Casimir inequalities for the spin-½ Heisenberg comb on a J₁–J₂ backbone

Each cell n ∈ ℤ has spins aₙ and bₙ of length ½ (ħ = 1), and

H = Σₙ [aₙ·aₙ₊₁ + aₙ·bₙ + aₙ·aₙ₊₂].

Bound the ground-state energy per cell, e, in exact rationals by adding angular momenta.

Bounds and percentage ranges are rounded outwards (lower ends down, upper ends up), but a fraction's decimal after ≈ is rounded to the nearest. The gap and percentages come from the printed bounds.

Averaged over n, let x = ⟨aₙ·aₙ₊₁⟩, y = ⟨aₙ·bₙ⟩ and z = ⟨aₙ·aₙ₊₂⟩, so that e = x + y + z. A block here is two groups of spins, with one coupling inside each and one between them. The pairs in a group of total length A add up to [A(A + 1) − Σs(s + 1)]/2, and groups of lengths A ≥ B have a scalar product in [−B(A + 1), AB]. A block's lowest level, averaged over its images under the lattice's symmetries, is a linear inequality on the means, and a linear program combines these.

Single bonds give x ≥ −3/4, y ≥ −3/4 and z ≥ −3/4, so e ≥ −3/4 − 3/4 − 3/4 = −9/4 = −2.25.

Blocks of three spins:
- (a₁ + a₂ + a₃)² ≥ 3/4 (spin ½ or more) puts its three pairs' sum at or above (3/4 − 3×3/4)/2, so 2x + z ≥ −3/4 (the last optimum had −9/4).
- a₁·(b₁ + a₃) ≥ −½×(1 + 1), so y + z ≥ −1 (was −3/2).
Then e = (1/2)(2x + z) + (1/2)y + (1/2)(y + z) ≥ −3/8 − 3/8 − 1/2 = −5/4 = −1.25. An optimal point is x = −1/4, y = −3/4, z = −1/4. Such blocks of four, five or six gain nothing in x, y and z alone.

Bring in the uncoupled p = ⟨aₙ·bₙ₊₁ + bₙ·aₙ₊₁⟩/2, which must cancel in the end:
- With a₂ + a₃ of length 0 or 1, (a₂ + a₃)·(a₁ + b₂ + b₃ + a₄) + 3 a₂·a₃ is at least 0 − 9/4 = −9/4 or −3 + 3/4 = −9/4, so 5x + 2y + 2z + 2p ≥ −9/4.
- With a₁ + b₁ of length 0 or 1, −2 a₂·(a₁ + b₁) + a₁·b₁ is at least 0 − 3/4 = −3/4 or −1 + 1/4 = −3/4, so −2x + y − 2p ≥ −3/4.
- a₃·(a₁ + b₃ + a₅) ≥ −½×(3/2 + 1), so y + 2z ≥ −5/4.
- With a₁ + a₃ of length 0 or 1, −2 b₂·(a₁ + a₃) + a₁·a₃ is at least 0 − 3/4 = −3/4 or −1 + 1/4 = −3/4, so z − 4p ≥ −3/4.
Then e = (9/31)(5x + 2y + 2z + 2p) + (7/31)(−2x + y − 2p) + (6/31)(y + 2z) + (1/31)(z − 4p) ≥ −81/124 − 21/124 − 15/62 − 3/124 = −135/124 ≈ −1.0887. An optimal point is x = −13/124, y = −89/124, z = −33/124, p = 15/124.

All two-group blocks of up to six among nine consecutive spins (ordered a₁, b₁, a₂, …), with 13 unknowns, give e ≥ −73/68 ≈ −1.0735 from 7 inequalities, a separate certificate that is not printed. The uncoupled p was picked with hindsight, by trying subsets of the means in this program's certificate.

From above, take products of blocks in which two groups at full length are coupled to their least total spin. The projection theorem gives the moments, and a bond between blocks has their product. Periods of 1, 2, 3 and 4 cells were searched.
- Single spins, repeated every four cells: point a₁, b₂, b₃, a₄ up and b₁, a₂, a₃, b₄ down. Then x = (−2×1/4 + 2×1/4)/4 = 0, y = −1/4 and z = −1/4, so e ≤ −1/2 = −0.5.
- Pairs, repeated every cell: couple a₁ with b₁ to a singlet, so that ⟨a₁·b₁⟩ = −3/4. Then x = 0, y = −3/4 and z = 0, so e ≤ −3/4 = −0.75.
- Up to five spins: nothing lower was found.

Numerically, weighted clusters of 13 spins certify e ≥ −0.918 (2 s for the best cluster tried), and a matrix-product state of bond dimension 32 certifies e ≤ −0.903 (0.6 s). The gap between the rational bounds −73/68 (from all two-group blocks) and −3/4 is 0.324, about 36% of |e| ≈ 0.903. By the numerical bounds, the rational lower bound's own error is 48 to 53% of that gap.

The matrix-product state has x = −0.0987, y = −0.6327, z = −0.1720 and p = 0.0790 (uncertified). Its excess over −135/124 is the sum of each inequality's slack times its multiplier:

inequality | slack | multiplier | product
5x + 2y + 2z + 2p ≥ −9/4 | 0.3051 | 9/31 | 0.0886
−2x + y − 2p ≥ −3/4 | 0.1567 | 7/31 | 0.0354
y + 2z ≥ −5/4 | 0.2733 | 6/31 | 0.0529
z − 4p ≥ −3/4 | 0.2620 | 1/31 | 0.0085

These products, from the rounded means, add up to 0.1854.

With coupling J on the z bonds, e = x + y + Jz. Keep to coupled pairs. Other blocks then matter too:
- a₁·(b₁ + a₂) ≥ −½×(1 + 1), so x + y ≥ −1.
- a₃·(a₁ + a₅) ≥ −½×(1 + 1), so z ≥ −1/2.

J | optimal x, y, z | e ≥
0 to 5/2 | −1/4, −3/4, −1/4 | −1 − (1/4)J
5/2 to 4 | −1/8, −1/4, −1/2 | −3/8 − (1/2)J